Slowest relaxation of collisions that conserve two charges

N particles react by
A + C ⇌ 2B, k = 1 forward, 2 back
A + E ⇌ B + D, k = 3 forward, 3 back
B + E ⇌ C + D, k = 4 forward, 2 back
at rates k·nn′/N, or k·n(n − 1)/N for like reactants. Bound the master equation's least nonzero decay rate Δ, over all compositions, as N → ∞.

All bounds are rounded outwards (lower ones down, upper ones up).

Write dp/dt = −Hp/N. Detailed balance holds at A:B:C:D:E = 1:1:2:1:1, so H is similar to a sum of positive terms hᵢⱼ, one for each pair of particles. It conserves n(B) + 2n(C) − n(D) and n(B) + 2n(C) + n(E). Two particles: H = [[1,−4], [−1,4]] on AC,BB; H = [[3,−3], [−3,3]] on AE,BD; H = [[4,−2], [−4,2]] on BE,CD; and H = 0 on any other pair. So a pair term has norm 6.

Upper bounds. The fractions obey a′ = −ac − 3ae + 2b² + 3bd, b′ = 2ac + 3ae − 4b² − 3bd − 4be + 2cd, c′ = −ac + 2b² + 4be − 2cd, d′ = 3ae − 3bd + 4be − 2cd, e′ = −3ae + 3bd − 4be + 2cd. Near an equilibrium, linear observables are eigenfunctions up to an error of order 1/√N, so each nonzero eigenvalue x of the linearized dynamics is at least Δ. Among the species present, its matrix is minus the Jacobian. For absent species it is instead minus the rate matrix of one such particle in that background, which counts as lost when a reaction leaves two of them. A search for equilibria with low x gave these examples. By composition A:B:C:D:E,
1:0:0:0:0 has [[0,0,0,0,0], [0,0,0,0,0], [0,0,1,0,0], [0,0,0,0,0], [0,0,0,0,3]], x³(x − 1)(x − 3) = 0, so Δ ≤ 1.
0:0:1:0:0 has [[1,0,0,0,0], [0,0,0,0,0], [0,0,0,0,0], [0,0,0,2,0], [0,0,0,0,0]], x³(x − 1)(x − 2) = 0, so Δ ≤ 1.
6:0:0:1:0 has [[0,0,0,0,0], [0,3,0,0,−18], [0,0,8,0,0], [0,0,0,0,0], [0,−3,0,0,18]]/7, x³(7x − 8)(x − 3) = 0, so Δ ≤ 8/7.
0:0:12:0:1 has [[15,0,0,0,0], [0,4,0,−24,0], [0,0,0,0,0], [0,−4,0,24,0], [0,0,0,0,0]]/13, x³(13x − 15)(13x − 28) = 0, so Δ ≤ 15/13.
0:0:0:2:1 has [[3,−6,0,0,0], [−3,10,−4,0,0], [0,−4,4,0,0], [0,0,0,0,0], [0,0,0,0,0]]/3, x³(3x² − 17x + 16) = 0, so Δ ≤ (17 − √97)/6 ≤ 1.192.
3:54:1944:1:18 has [[1998,−219,3,−162,9], [−3942,507,−8,−3726,207], [1944,−288,5,3888,−216], [−54,−69,2,4050,−225], [54,69,−2,−4050,225]]/2020, x³(1020100x² − 3426425x + 2648877) = 0, so Δ ≤ 1.207.

Lower bounds. H² sums products of pair terms that coincide (≥ 0), share one particle (T) or are disjoint (R ≥ 0). If T + tR ≥ κH for n particles and some fixed t, averaging over the n-subsets of N particles gives T + tR(n − 3)/(N − 3) ≥ κH(N − 2)/(n − 2). For large N the left side is at most H², so Δ ≥ κ/(n − 2). For n = 3, κ is the least generalized eigenvalue away from the zero mode. On the classes of connected states on which H acts, leaving out repeated spectra:
AAC,ABB: H = [[2,−4], [−2,4]], T = [[2,−4], [−2,4]], κ = 1
AAE,ABD: H = [[6,−3], [−6,3]], T = [[18,−9], [−18,9]], κ = 3
ABC,BBB: H = [[1,−12], [−1,12]], T = [[8,−96], [−8,96]], κ = 8
ABE,ACD,BBD: H = [[7,−2,−6], [−4,3,−4], [−3,−1,10]], T = [[33,−2,−58], [−4,4,−8], [−29,−2,66]], 13κ² − 111κ + 124 = 0, κ = 1.322
ACE,BBE,BCD: H = [[4,−4,−3], [−1,12,−2], [−3,−8,5]], T = [[6,−20,−1], [−5,96,−19], [−1,−76,20]], 11κ² − 104κ + 119 = 0, κ = (52 − 3√155)/11
AEE,BDE,CDD: H = [[6,−3,0], [−6,7,−4], [0,−4,4]], T = [[18,−21,12], [−42,41,−20], [24,−20,8]], (κ + 1)(κ − 6) = 0, κ = −1
BCE,CCD: H = [[4,−4], [−4,4]], T = [[8,−8], [−8,8]], κ = 2
BEE,CDE: H = [[8,−2], [−8,2]], T = [[32,−8], [−32,8]], κ = 4
That proves nothing.
For n = 4, t = 1, κ is the least generalized eigenvalue away from the zero mode. On the worst classes of connected states on which H acts, leaving out repeated spectra:
AAAC,AABB: H = [[3,−4], [−3,4]], T + R = [[6,−8], [−6,8]], κ = 2
AABE,AACD,ABBD: H = [[10,−2,−6], [−4,4,−4], [−6,−2,10]], T + R = [[84,−4,−76], [−8,10,−12], [−76,−6,88]], 8κ² − 101κ + 202 = 0, κ = 2.492
AACC,ABBC,BBBB: H = [[4,−4,0], [−4,5,−24], [0,−1,24]], T + R = [[12,−16,96], [−16,40,−576], [4,−24,480]], κ² − 23κ + 56 = 0, κ = (23 − √305)/2
AAEE,ABDE,ACDD,BBDD: H = [[12,−3,0,0], [−12,10,−4,−12], [0,−4,5,−4], [0,−3,−1,16]], T + R = [[108,−48,12,36], [−192,128,−24,−224], [48,−24,16,−16], [36,−56,−4,204]], 19κ³ − 482κ² + 3200κ − 4032 = 0, κ = 1.638
ABCE,ACCD,BBBE,BBCD: H = [[8,−4,−12,−6], [−4,6,0,−4], [−1,0,24,−2], [−3,−2,−12,12]], T + R = [[63,−20,−252,−44], [−20,26,96,−28], [−21,8,480,−54], [−22,−14,−324,126]], 29κ³ − 959κ² + 8465κ − 20371 = 0, κ = 4.000
ACCE,BBCE,BCCD: H = [[5,−4,−3], [−2,12,−4], [−3,−8,7]], T + R = [[14,−24,−2], [−12,116,−46], [−2,−92,48]], 13κ² − 163κ + 334 = 0, κ = 2.580
ACEE,BBEE,BCDE,CCDD: H = [[7,−4,−3,0], [−1,20,−2,0], [−6,−16,9,−8], [0,0,−4,8]], T + R = [[30,−40,−22,24], [−10,320,−43,16], [−44,−344,109,−88], [24,64,−44,48]], 17κ³ − 447κ² + 2880κ − 3060 = 0, κ = 1.319
ADEE,BDDE,CDDD: H = [[6,−6,0], [−6,10,−6], [0,−4,6]], T + R = [[36,−60,36], [−60,100,−60], [24,−40,24]], κ(κ − 10) = 0, κ = 0
AEEE,BDEE,CDDE: H = [[9,−3,0], [−9,11,−4], [0,−8,4]], T + R = [[54,−42,12], [−126,114,−36], [72,−72,24]], κ² − 12κ + 12 = 0, κ = 6 − 2√6
BCCE,CCCD: H = [[4,−6], [−4,6]], T + R = [[16,−24], [−16,24]], κ = 4
That proves nothing.

Lower bounds on Δ as n grows. Knabe's version uses only the n-particle gap ε and the pair term's norm, and the other columns are κ/(n − 2):
n | largest matrix | gap ε of H ≥ | Knabe (ε − 6)/(n − 2) | t = 0 | t = 1 | t = 100 | seconds
3 | 3 | 5 | none | fails (≈ −1.0) | fails (≈ −1.0) | fails (≈ −1.0) | 0.02
4 | 4 | 6 | none | none | none | none | 0.04
5 | 6 | 7.315 | 0.438 | 0.438 | 0.438 | 0.438 | 0.2
7 | 9 | 9.587 | 0.7174 | 0.7175 | 0.7175 | 0.7175 | 0.5
10 | 16 | 13 | 7/8 | 0.895 | 0.895 | 0.895 | 1
15 | 31 | 18 | 12/13 | 1 | 1 | 1 | 3

So Δ = 1 exactly. A worst state (uncertified) at n = 15, t = 100 has mean composition 92:3:5:≈0:≈0%, against 100:0:0:0:0% for the nearest tied best equilibrium above.